Spectral gap of a quantum graph with ten vertices and 17 wires

The wires are AB, AC, BC, BE, CF, CI, CJ, DF, EJ, GH, GI, HI, HJ of length 1; AD, BD, DG, EF of length 2. The Hamiltonian is −d²/dx², with ψ continuous and outgoing slopes that add up to zero at each vertex, so λ₁ = 0. Bound the gap λ₂. How far does it fall when a wire is cut at its midpoint?

Bounds are rounded outwards (lower ones down, upper ones up). Percentages and ratios come from the printed bounds.

No single cut disconnects the graph, so rearrangement compares it with a ring of the same length 21: λ₂ ≥ 4π²/441 ≥ 0.0895.

From above, take ψ linear on each wire, with A = −6, B = −6, C = −1, D = −5, E = −4, F = −5, G = 12, H = 12, I = 10, J = 3.

wire | ℓ | ∫ψ′² | ∫ψ | ∫ψ²
AB | 1 | 0 | −6 | 36
AC | 1 | 25 | −7/2 | 43/3
AD | 2 | 1/2 | −11 | 182/3
BC | 1 | 25 | −7/2 | 43/3
BD | 2 | 1/2 | −11 | 182/3
BE | 1 | 4 | −5 | 76/3
CF | 1 | 16 | −3 | 31/3
CI | 1 | 121 | 9/2 | 91/3
CJ | 1 | 16 | 1 | 7/3
DF | 1 | 0 | −5 | 25
DG | 2 | 289/2 | 7 | 218/3
EF | 2 | 1/2 | −9 | 122/3
EJ | 1 | 49 | −1/2 | 13/3
GH | 1 | 0 | 12 | 144
GI | 1 | 4 | 11 | 364/3
HI | 1 | 4 | 11 | 364/3
HJ | 1 | 81 | 15/2 | 63
all | 21 | 491 | −7/2 | 2540/3

With its mean removed, λ₂ ≤ 491/(2540/3 − (−7/2)²/21) = 5892/10153 ≤ 0.5804.

On all such functions, ∫ψ′² − 0.57∫ψ² has the diagonal (1.74, 2.55, 4.05, 1.17, 1.74, 1.74, 1.74, 2.43, 2.43, 2.43) and the off-diagonals −1.095 for ℓ = 1 and −0.69 for ℓ = 2. Of its pivots 1.74, 1.86, 1.65, −1.17, 2.68, 3.91, 1.68, 1.72, 0.205, 0.507, one is negative, so these functions' gap exceeds 0.57. The rest of a general ψ vanishes at the vertices, adds its energy without a cross term, and costs at least π²/4. By Cauchy–Schwarz, 1/λ₂ ≤ 1/0.57 + 4/π², so λ₂ ≥ 0.4630. Dividing the wires into equal elements, the same two arguments give:

length | nodes | lower | upper | width/upper | time
1 | 14 | 0.528 | 0.559 | 5.5% | 1 ms
1/2 | 35 | 0.5331 | 0.5405 | 1.4% | 2 ms
1/4 | 77 | 0.5341 | 0.5360 | 0.35% | 4 ms
1/8 | 161 | 0.53437 | 0.53484 | 0.088% | 20 ms

On a wire of length ℓ, a solution of energy k² is fixed by its end values, which allows an exact count. The number of levels below k² is Σ⌊kℓ/π⌋ plus the number of negative Gaussian pivots of the vertex matrix with diagonal Σ cot kℓ and off-diagonals −1/sin kℓ.

Here every kℓ is below π, so only the pivots count.

k | pivots, A to J | count
0.73106 | 2.34, 2.50, 2.20, −2.42, 3.06, 4.71, 2.24, 2.34, 0.215, 0.0012 | 1
0.73107 | 2.34, 2.50, 2.20, −2.42, 3.06, 4.71, 2.24, 2.34, 0.215, −0.00051 | 2

The count alone gives 0.534448 ≤ λ₂ ≤ 0.534464, and its lower bound is 6.0 times the first one.

A cut only removes a constraint, so it cannot raise λ₂. The same count is repeated for each wire.

cut | trial ψ at its vertices | new λ₂ ≥ | new λ₂ ≤ | change of midpoint
DG | −5, 12 | 0.28615 | 0.28616 | −46%
CI | −1, 10 | 0.29724 | 0.29725 | −44%
HJ | 12, 3 | 0.32934 | 0.32935 | −38%
EJ | −4, 3 | 0.38297 | 0.38298 | −28%
AC | −6, −1 | 0.44238 | 0.44239 | −17%
BC | −6, −1 | 0.47408 | 0.47409 | −11%
CF | −1, −5 | 0.45016 | 0.45017 | −16%
CJ | −1, 3 | 0.47177 | 0.47178 | −12%
BE | −6, −4 | 0.45865 | 0.45866 | −14%
GI | 12, 10 | 0.51579 | 0.51580 | −3.5%
HI | 12, 10 | 0.52881 | 0.52882 | −1.1%
AD | −6, −5 | 0.51404 | 0.51405 | −3.8%
BD | −6, −5 | 0.51372 | 0.51373 | −3.9%
EF | −4, −5 | 0.52037 | 0.52038 | −2.6%
AB | −6, −6 | 0.53397 | 0.53399 | −0.09%
DF | −5, −5 | 0.43203 | 0.43204 | −19%
GH | 12, 12 | 0.53094 | 0.53095 | −0.66%

Among these, the largest fall is 46%, for DG.